Three proposed lower bounds for three attracting masses, 1, 2 and 2

In the 3D continuum (ħ = 1), three particles with masses 1, 2 and 2 have
H = p₁²/2 + p₂²/4 + p₃²/4 − 2/r₁₂ − 3/r₁₃ − 1/r₂₃.
E is the bottom of the spectrum at zero total momentum, with no exchange symmetry imposed.
Test these claims.
(a) Give the pairs 3/5, 3/5 and 4/5 of their own relative kinetic energy, which divides their ground states by those numbers: E ≥ −(4/3)/(3/5) − 3/(3/5) − (1/2)/(4/5).
(b) With reduced masses 2/3, 2/3 and 1, no pair can lie below its own ground state, so E ≥ −4/3 − 3 − 1/2.
(c) Replace each −g/r by its tangent in r², −3g/(2d) + gr²/(2d³), with g/d³ = 0.6mᵢmⱼ. All six modes then have frequency √3, so E ≥ 3√3 − 1.5·(4.8^(1/3) + 10.8^(1/3) + 2.4^(1/3)).

Final and intermediate bounds are rounded outwards (lower ones down, upper ones up) unless marked otherwise, with their coefficients rounded in the safe direction. Gaps come from the printed bounds.

1. A trial state. Any state's mean energy bounds E from above. Put r₁₂ = x + y, r₁₃ = x + z, r₂₃ = y + z, with volume r₁₂r₁₃r₂₃ dx dy dz. For the weight exp(−αx − βy − γz), let Π = αβγ. In units of 1/Π³, the overlap (the integral of 1) is 2(α + β + γ)(αβ + αγ + βγ) − 4Π, and the integral of 1/r₁₂ is 2α²β² + (α + β + γ)Π. By parts, ψ = e^(−F) has ⟨p²⟩ = ⟨∇²F⟩/2. Take ψ = exp(−3r₁₂/2 − 2r₁₃ − 3r₂₃/2).
ψ² has (α, β, γ) = (7, 6, 7), Π = 294 and overlap 2·20·133 − 4·294 = 4144. 1/r₁₂ gives 2·42² + 5880 = 9408, 1/r₁₃ gives 2·49² + 5880 = 10682 and 1/r₂₃ gives 2·42² + 5880 = 9408.
Then p₁² gives (3/2)·9408 + 2·10682 = 35476, p₂² gives (3/2)·9408 + (3/2)·9408 = 28224 and p₃² gives 2·10682 + (3/2)·9408 = 35476. The kinetic energy is (1/2)·35476 + (1/4)·28224 + (1/4)·35476 = 33663 and the net attraction is 2·9408 + 3·10682 + 9408 = 60270.
Multiplying the exponents by λ gives ⟨H⟩ ≤ 8.1234λ² − 14.543λ. At λ ≈ 0.8951, E ≤ −14.543²/(4·8.1234) ≤ −6.508.

2. A bound that holds. Each of these momenta is conjugate to its pair's separation, and is squared using p₁ + p₂ + p₃ = 0:
k₁₂ = 0.44p₁ − 0.56p₂, k₁₂² = 0.44p₁² + 0.56p₂² − 0.2464p₃²
k₁₃ = 0.55p₁ − 0.45p₃, k₁₃² = 0.55p₁² − 0.2475p₂² + 0.45p₃²
k₂₃ = 2p₂/3 − p₃/3, k₂₃² = −2p₁²/9 + 2p₂²/3 + p₃²/3
The kinetic energy is at least 0.456k₁₂² + 0.636k₁₃² + 0.228k₂₃², term by term:
p₁²: 0.44·0.456 + 0.55·0.636 − (2/9)·0.228 ≤ 1/2
p₂²: 0.56·0.456 − 0.2475·0.636 + (2/3)·0.228 ≤ 1/4
p₃²: −0.2464·0.456 + 0.45·0.636 + (1/3)·0.228 ≤ 1/4
As ak² − g/r ≥ −g²/(4a), E ≥ −(4/0.456 + 9/0.636 + 1/0.228)/4 = −6875/1007 ≥ −6.828.

3. The claims.
(a) comes to −7.848 (rounded down), and is sound. At zero total momentum the pairs' kinetic energies add up to the total with the weights (mᵢ + mⱼ)/5, which are 3/5, 3/5 and 4/5.
(b) comes to −4.834 (rounded down), and is false: the trial state lies at least 1.674 below it. At zero total momentum the pairs' kinetic energies add up to the total only with the weights (mᵢ + mⱼ)/5, which are 3/5, 3/5 and 4/5.
(c) comes to −2.659 (rounded down), and is false: the trial state lies at least 3.849 below it. −1/r is concave in r², so its tangents lie above it, and the number is an upper bound.

Result: −6.828 ≤ E ≤ −6.508. Relative to the trial state's total binding, 6.508, the gaps are 4.9% (shared kinetic energy) and 20.6% (claim (a)).